Proving the ground-state spin of a seven-site cluster with 13 bonds as the repulsion varies

The seven sites have one orbital each, and the 13 bonds are 1–2–…–7, 1–3, 1–4, 1–5, 2–4, 2–5, 3–5 and 4–6. The Hamiltonian is H = −t Σ hᵢⱼ + U Σ nᵢ↑nᵢ↓ + V Σ (nᵢ − 1)(nⱼ − 1), where hᵢⱼ = Σσ (c†ᵢσ cⱼσ + h.c.) hops along a bond. Here t = −1 and V = 2 on the bonds, so energies are in units of |t|.

E(S) is the finite model's lowest energy with six electrons and total spin S. Which spin is lowest at each point of 1.5 ≤ U ≤ 6?

Lower bounds are rounded down, intervals where the spin is proved are rounded inwards, and those that contain a crossing outwards. Percentages come from the printed intervals.

The one-electron levels are −1.935, −1 (three times), −0.427, 1.149 and 4.214, so six free electrons leave an open shell, with four in the three orbitals at −1. Values on a grid prove nothing in between, but each E is a minimum of functions linear in U, and so is concave. It therefore lies above the chord through any two lower bounds, between their points, and below the straight line ⟨H(U)⟩ of any one trial state, whose slope is that state's number of doubly occupied sites. The lower bounds below come from verified Cholesky factorizations (the numbers of multiplets are 490 for S = 0 and 140 for S = 2; 1.3 s in all), and the lines from the lowest state at each point, rounded upwards.

U | E(0) ≥ | line above E(0) | E(2) ≥ | line above E(2) | other spins ≥
1.5 | −10.3627 | −13.6465 + 2.1893U | −8.0261 | −9.1323 + 0.7376U | −9.5759
2.8 | −7.6586 | −13.1811 + 1.9724U | −7.1355 | −8.8905 + 0.6269U | −7.5814
3 | −7.3030 | −11.3981 + 1.3651U | −7.0121 | −8.8325 + 0.6069U | −7.2953
3.2 | −7.0359 | −11.2121 + 1.3051U | −6.8928 | −8.7686 + 0.5863U | −7.0163
3.405 | −6.7751 | −10.9916 + 1.2384U | −6.7749 | −8.6969 + 0.5645U | −6.7383
3.5 | −6.6590 | −10.8808 + 1.2063U | −6.7217 | −8.6616 + 0.5543U | −6.6608
4 | −6.2434 | −8.4856 + 0.5606U | −6.4583 | −8.4555 + 0.4994U | −6.3833
6 | −5.3435 | −7.4636 + 0.3534U | −5.6723 | −7.4466 + 0.2958U | −5.5184

The lines above E(2) from U = 4 and 6 meet at U ≈ 4.9553, at a height of −5.9808. The nearest rival chord, under the other spins, is at −5.9702 there and clears both ends too, so S = 2 on that whole interval. Between U = 3.2 and 3.405, the chord under E(2) minus the line −11.2121 + 1.3051U above E(0) goes from 0.14298 to −0.0066655, which gives S = 0 from 3.2 up to 3.395. The points were chosen one at a time, each near the middle of a long stretch that was still open. Using every interval's chords and the lines from its two ends, they decide this much:

point added | proved | share of the range left open
1.5 and 6 | S = 0 on (1.5, 2.11); S = 2 on (5.75, 6) | 81%
4 | S = 0 on (1.5, 2.36); S = 2 on (3.91, 6) | 34%
3 | S = 0 on (1.5, 2.67) and (2.96, 3.01); S = 2 on (3.82, 6) | 24%
3.5 | S = 0 on (1.5, 2.67) and (2.96, 3.07); S = 2 on (3.42, 6) | 14%
3.2 | S = 0 on (1.5, 2.67) and (2.96, 3.4); S = 2 on (3.42, 6) | 6.9%
2.8 | S = 0 on (1.5, 3.401); S = 2 on (3.411, 6) | 0.22%
3.405 | S = 0 on (1.5, 3.4049); S = 2 on (3.4055, 6) | 0.013%

The singlet and the quintet cross somewhere in 3.4049 ≤ U ≤ 3.4055. At U = 3.405 their lines' slopes are 1.2384 and 0.5645, so raising U favours the quintet.